⁴⁷V in the d3/2–f7/2 shell model with a surface delta force, spin 5/2

⁴⁷V is modelled as seven protons and eight neutrons outside an inert ³²S core, in the finite basis of the orbits 0d3/2 and 0f7/2 at ε = 0 and 2.9 MeV. They interact only through the surface delta force −4πA δ(Ω₁₂), with all radial integrals set to 1 and A = 1 MeV for pairs of isospin 0 and 0.6 MeV for isospin 1. Bound E, the lowest of the 2,995 levels with spin I = 5/2 and either parity.

Bounds are rounded outwards (lower ones down, upper ones up). Gaps come from the printed numbers.

Diagonal elements of the interaction V, in MeV:
d3/2–d3/2, J = 0…3: −1.20, −1.20, −0.24, −1.20
d3/2–f7/2, J = 2…5: −3.43, −1.14, −0.76, −1.45 (T = 0) and 0, −0.23, 0, −0.73 (T = 1)
f7/2–f7/2, J = 0…7: −2.40, −2.10, −0.57, −0.99, −0.28, −0.94, −0.14, −1.63
Between J = 0 pairs in d3/2, f7/2, V ≈ [−1.20, −1.70; −1.70, −2.40].

Average over all determinants of protons (d3/2)⁴ (f7/2)³, neutrons (d3/2)⁴ (f7/2)⁴. Pair counts times means of the unrounded V, isospin 0 then 1, are 10·(−1.200) + 18·(−0.400) for d3/2–d3/2, 14·(−1.500) + 42·(−0.300) for d3/2–f7/2 and 6.75·(−1.333) + 14.25·(−0.343) for f7/2–f7/2. With Σε = 20.3, this centroid, taken without regard to spin, is −46.39.

H is the sum over 105 pairs of V + (ε₁ + ε₂)/14, whose lowest eigenvalues, with their (J, T), are at least −3.335 (0⁺, 1), −3.222 (2⁻, 0), −2.842 (1⁺, 0) and −1.453 (3⁺, 0). So E ≥ 105·(−3.335) ≥ −350.18. By Sasaki's bound one pair state holds at most (15 − 1)/2 = 7 pairs, so filling the multiplets gives E ≥ 21·(−3.335) + 35·(−3.222) + 21·(−2.842) + 28·(−1.453) ≥ −283.18.

Minimizing ⟨H⟩ over two-body density matrices that obey necessary conditions gives a lower bound. Coupled to good angular momentum, the matrix has 24 entries, with ⟨I²⟩ = 35/4 (which fixes the spin only on average) and ⟨T²⟩ ≥ 3/4. D, Q and G require ⟨O†O⟩ ≥ 0 for O = aa, a†a† and a†a, and T1 and T2 require ⟨O†O + OO†⟩ ≥ 0 for a†a†a† and a†a†a, in blocks labelled by the rank, parity and isospin of O. Where a row's optimum clearly violates a block not yet imposed, one is named.
conditions | blocks, largest size | E ≥ | gap | violated eigenvalue | time
D | 16, 2 | −241.86 | 2634% | G(1⁺, 0): −11 | 10 ms
DQ | 32, 2 | −110.61 | 798% | G(1⁺, 0): −2.3 | 20 ms
DG | 40, 2 | −61.06 | 105% | Q(0⁺, 1): −0.26 | 30 ms
DQG | 56, 2 | −60.36 | 95% | T2(3/2⁻, 1/2): −0.26 | 40 ms
+T1 | 89, 7 | −60.18 | 93% | T2(3/2⁻, 1/2): −0.22 | 80 ms
+T2 | 128, 20 | −57.23 | 52% | – | 0.2 s
From above, diagonalization in the better parity sector (13,852 states, 4 s) gives −53.54. So −57.23 ≤ E ≤ −53.54 MeV, with the lower bound from the +T2 row, whose own certificate isn't printed. Gaps to that upper bound are shares of 7.15 MeV, the trial state's gain below the centroid.

In the trial state, the DQG certificate's squares make up its gap of 6.82 MeV (G 92%, Q 8%). Of its 24 G blocks, these matter most. Listed, from unrounded values, are the lowest eigenvalue at the DQ optimum, the MeV lost if the block is dropped, its squares' value in the trial state, and the main transitions in its leading square.
block | eigenvalue | loss | value | transitions
(3⁺, 0) | −2.32 | 5.8 | 0.96 | 82% f7/2→f7/2, 18% d3/2→d3/2
(2⁻, 1) | −0.31 | 3.4 | 1.58 | 75% f7/2→d3/2, 25% d3/2→f7/2
(1⁺, 1) | −1.24 | 3.0 | 1.00 | 66% f7/2→f7/2, 34% d3/2→d3/2
(5⁺, 0) | −0.94 | 2.9 | 1.29 | 100% f7/2→f7/2
(2⁻, 0) | −1.68 | 1.4 | 0.18 | 91% f7/2→d3/2, 9% d3/2→f7/2
(4⁻, 0) | −1.53 | 1.3 | 0.59 | 88% f7/2→d3/2, 12% d3/2→f7/2
(2⁺, 1) | 0.12 | 0.69 | 0.54 | 80% f7/2→f7/2, 20% d3/2→d3/2
(1⁺, 0) | −2.33 | 0.42 | 0.07 | 93% d3/2→d3/2, 7% f7/2→f7/2

The orbits' occupations (uncertified), and the number of pairs in the fullest J = 0 isotriplet:
optimum | d3/2 | f7/2 | pairs
DQ | 4.99 | 10.01 | 22.21
DQG | 6.47 | 8.53 | 3.81
+T1 | 6.26 | 8.74 | 3.56
+T2 | 6.92 | 8.08 | 3.66
diagonalization | 7.32 | 7.68 | 2.97

With ⟨H⟩ ≤ −53.54 added, the last rung proves that the lowest state has, on average, 5.00 to 8.00 nucleons in d3/2 and 7.00 to 10.00 in f7/2.